Intensity-dependent Rabi model with a Kerr term: can a converged truncation be trusted?

A doublet (σz = ±1, σ₊ = σ₋† = |↑⟩⟨↓|) couples to an untruncated oscillator a. In units of a's quantum,
H = a†a + 10σz + 0.0005a†²a² + 0.51(a√(a†a) + √(a†a)a†)(σ₊ + σ₋).
Among the states that H connects to |0,↓⟩ (no quanta), the lowest level seems to settle when a few are kept. Is that plateau the sector's ground energy?

Bounds are rounded outwards (lower ones down, upper ones up). Gaps and percentages come from the printed numbers, and the percentage for the plateau is rounded up.

a√(a†a)σ₊ annihilates |0,↓⟩, and √(a†a)a†σ₊ and √(a†a)a†σ₋ alternately generate |0,↓⟩, |1,↑⟩, |2,↓⟩, |3,↑⟩, |4,↓⟩, …. In this chain d(n) = ⟨n|H|n⟩ and β(n) = ⟨n−1|H|n⟩², counting sites from 0.
|2j,↓⟩: d(2j) = 2j − 10 + 0.0005(2j)(2j−1) = 0.002j² + 1.999j − 10, β(2j) = 0.2601(2j)².
|2j+1,↑⟩: d(2j+1) = (2j+1) + 10 + 0.0005(2j+1)(2j) = 0.002j² + 2.001j + 11, β(2j+1) = 0.2601(2j+1)².
Thus d = −10, 11, −7.999, 13.003, −5.994, 15.01, −3.985, 17.021, … and β = 0, 0.2601, 1.0404, 2.3409, 4.1616, 6.5025, 9.3636, 12.7449, ….

Cut after sites 1, 2, 3, 4, 6 and 8, the chain gives the upper bounds −10.01237841, −10.01269026, −10.01270729, −10.01270813, −10.01270820 and −10.01270820.

Further along, a flat wave of alternating sign has about this energy:
n | (d(n) + d(n+1))/2 | β(n+1) | β(n+2) | mean d minus both √β
2 | 2.502 | 2.3409 | 4.1616 | −1.07
4 | 4.508 | 6.5025 | 9.3636 | −1.10
10 | 10.55 | 31.4721 | 37.4544 | −1.18
20 | 20.7 | 114.7041 | 125.8884 | −1.23
40 | 41.3 | 437.2281 | 458.8164 | −1.03
100 | 105.5 | 2653.2801 | 2706.0804 | 1.97
200 | 220.5 | 10508.3001 | 10613.1204 | 15.0
400 | 480.5 | 41824.3401 | 42033.2004 | 71.0

For any weight q > 0, a link can lower the energy by at most qψ(n)² + (β/q)ψ(n−1)², by a completed square. So H ≥ diag R, with R(n) = d(n) − q(n) − β(n+1)/q(n+1) and q(0) = 0. The weights q(2j) = 0.6(2j) and q(2j+1) = 0.75(2j+1) give
R(2j) = 0.002j² + 1.999j − 10 − 0.6(2j) − 0.3468(2j+1) = 0.002j² + 0.1054j − 10.3468,
R(2j+1) = 0.002j² + 2.001j + 11 − 0.75(2j+1) − 0.4335(2j+2) = 0.002j² − 0.366j + 9.383.
So the lowest energy is E ≥ R(0) = −10.3468.

Now keep up to 6 sites exact. Beyond site 5, R(n) ≥ R(6) = −10.0126 ≥ x = −10.01272, so there the pivots of H − x, eliminated inwards by p(n) = d(n) − x − β(n+1)/p(n+1), are at least q(n). From q(6) = 3.6, rounding down:
p(5): 25.02272 − 9.3636/3.6 → 22.42172
p(4): 4.01872 − 6.5025/22.42172 → 3.72871
p(3): 23.01572 − 4.1616/3.72871 → 21.89962
p(2): 2.01372 − 2.3409/21.89962 → 1.90682
p(1): 21.01272 − 1.0404/1.90682 → 20.46709
p(0): 0.01272 − 0.2601/20.46709 → 0.00001
All are positive, so E ≥ −10.01272. Each row below is a separate certificate, whose pivots keep more digits than the worked ones. With S = d(0) − E ≈ 0.0127:
last site kept | lower (pivots) | upper (chain cut there) | gap/S | time
1 | −10.24 (tail) | −10.01 | 18 | 3 ms
2 | −10.13 (tail) | −10.01 | 9.4 | 3 ms
3 | −10.13 (tail) | −10.01 | 9.4 | 3 ms
4 | −10.01270885 | −10.01270813 | 5.7e-5 | 3 ms
5 | −10.0127082084 | −10.0127082005 | 6.2e-7 | 4 ms
(tail): set by the least R further out.

So the plateau is the lowest level, to within 0.00007% of S. The last trial state peaks on site 0, |0,↓⟩, with ⟨a†a⟩ ≈ 9.79e-4 and ⟨σz⟩ ≈ −0.999 (uncertified). The first bound is short by 2631% of S.